Certified correlations of the spin-½ Ising two-leg ladder with a field along z

Each cell n ∈ ℤ has spins aₙ and bₙ of length ½ (ħ = 1), and

H = Σₙ [aˣₙaˣₙ₊₁ + bˣₙbˣₙ₊₁ + 2 aˣₙbˣₙ − aᶻₙ − bᶻₙ].

Bound the mean of O = aʸₙbʸₙ, averaged over n, in every ground state, and then other correlations.

Bounds are rounded outwards (lower ones down, upper ones up). Widths come from the printed bounds.

The spectrum of O runs from −0.25 to 0.25. A matrix-product state of bond dimension χ = 32 has energy at most U = −1.2622 per cell. A ground state of H is a trial state for H + tΣₙO, so if that operator's energy is at least L(t), then t⟨O⟩ ≥ L(t) − U.

For t = 1, that operator is the sum of the translates of

K = aˣ₁aˣ₂ + bˣ₁bˣ₂ + aˣ₁bˣ₁ + aˣ₂bˣ₂ − 0.5 aᶻ₁ − 0.5 aᶻ₂ − 0.5 bᶻ₁ − 0.5 bᶻ₂ + 0.5 aʸ₁bʸ₁ + 0.5 aʸ₂bʸ₂.

The sectors of K begin at −1.2734 for even parity under Π(−1)^(s − m) and −1.25 for odd. The lowest is a root of 256λ⁴ − 544λ² + 209. So ⟨O⟩ ≥ (−1.274 + 1.2622)/1 ≥ −0.012.

For t = −1, take

K = 0.5 aˣ₁aˣ₂ + 0.5 aˣ₂aˣ₃ + bˣ₁bˣ₂ + 0.25 aˣ₁bˣ₁ + 1.75 aˣ₂bˣ₂ − 0.25 aᶻ₁ − 0.75 aᶻ₂ − 0.25 bᶻ₁ − 0.75 bᶻ₂ − 0.5 aʸ₁bʸ₁ − 0.5 aʸ₂bʸ₂.

The sectors of K begin at −1.376 for even parity and −1.376 for odd. So ⟨O⟩ ≤ (−1.376 + 1.2622)/(−1) ≤ 0.114.

Averaged over translations, any state's density matrix on the consecutive sites a₁, b₁, a₂, b₂, a₃, b₃, a₄, b₄ (written a₁…b₄) has equal marginals on its first and last six spins. Minimizing the energy over all such matrices, at round values of t picked with hindsight from the optimization below, gives:

t | L(t) | ⟨O⟩
−1 | −1.353 | ≤ 0.091
−0.5 | −1.303 | ≤ 0.082
−0.2 | −1.2806 | ≤ 0.092
0.2 | −1.2616 | ≥ 0.003
0.5 | −1.256 | ≥ 0.012
1 | −1.260 | ≥ 0.002

With t optimized for each side, and shown rounded, the interval closes as follows. Each row rests on separate certificates, which are not printed. Widths are fractions of the operator's spectral range.

best cluster tried of each length, by L(0) | L(0) | best t (lower, upper) | ⟨O⟩ | width | time
a₁…b₂ | −1.307 | 1.0685, −1.43 | −0.011 to 0.136 | 29% | 0.03 s
a₁…a₃ | −1.285 | 0.8848, −0.85 | 0.0001 to 0.105 | 21% | 0.06 s
a₁…b₃ | −1.278 | 0.64, −0.71 | 0.005 to 0.100 | 19% | 0.09 s
a₁…a₄ | −1.27101 | 0.49, −0.497 | 0.010 to 0.083 | 15% | 0.3 s
a₁…b₄ | −1.2696 | 0.44, −0.45 | 0.013 to 0.081 | 14% | 2 s

Without any U, a₁…b₄ allows −0.25 to 0.25; with U = −1.24999 (χ = 1), −0.008 to 0.101; with U = −1.2604 (χ = 2), 0.010 to 0.085.

The same method bounds other means. The last two columns, from the density matrix that gives L(0) and from the trial state, are uncertified.

operator | spectral range | proved on a₁…b₄ | width | at L(0) | trial state
aˣₙaˣₙ₊₁ | 0.5 | −0.197 to −0.124 | 15% | −0.163 | −0.172
aˣₙbˣₙ | 0.5 | −0.199 to −0.147 | 10% | −0.175 | −0.181
aᶻₙ | 1 | 0.232 to 0.357 | 13% | 0.297 | 0.278
aᶻₙbᶻₙ | 0.5 | 0.077 to 0.165 | 18% | 0.122 | 0.103
aʸₙbʸₙ | 0.5 | 0.013 to 0.081 | 14% | 0.047 | 0.035
bˣₙaˣₙ₊₁ | 0.5 | 0.121 to 0.191 | 14% | 0.159 | 0.169
bᶻₙaᶻₙ₊₁ | 0.5 | 0.059 to 0.134 | 15% | 0.096 | 0.081
bʸₙaʸₙ₊₁ | 0.5 | −0.034 to 0.015 | 9.8% | −0.009 | −0.003
aᶻₙaᶻₙ₊₁ | 0.5 | 0.062 to 0.144 | 16% | 0.104 | 0.088

The sign of ⟨bʸₙaʸₙ₊₁⟩ stays open.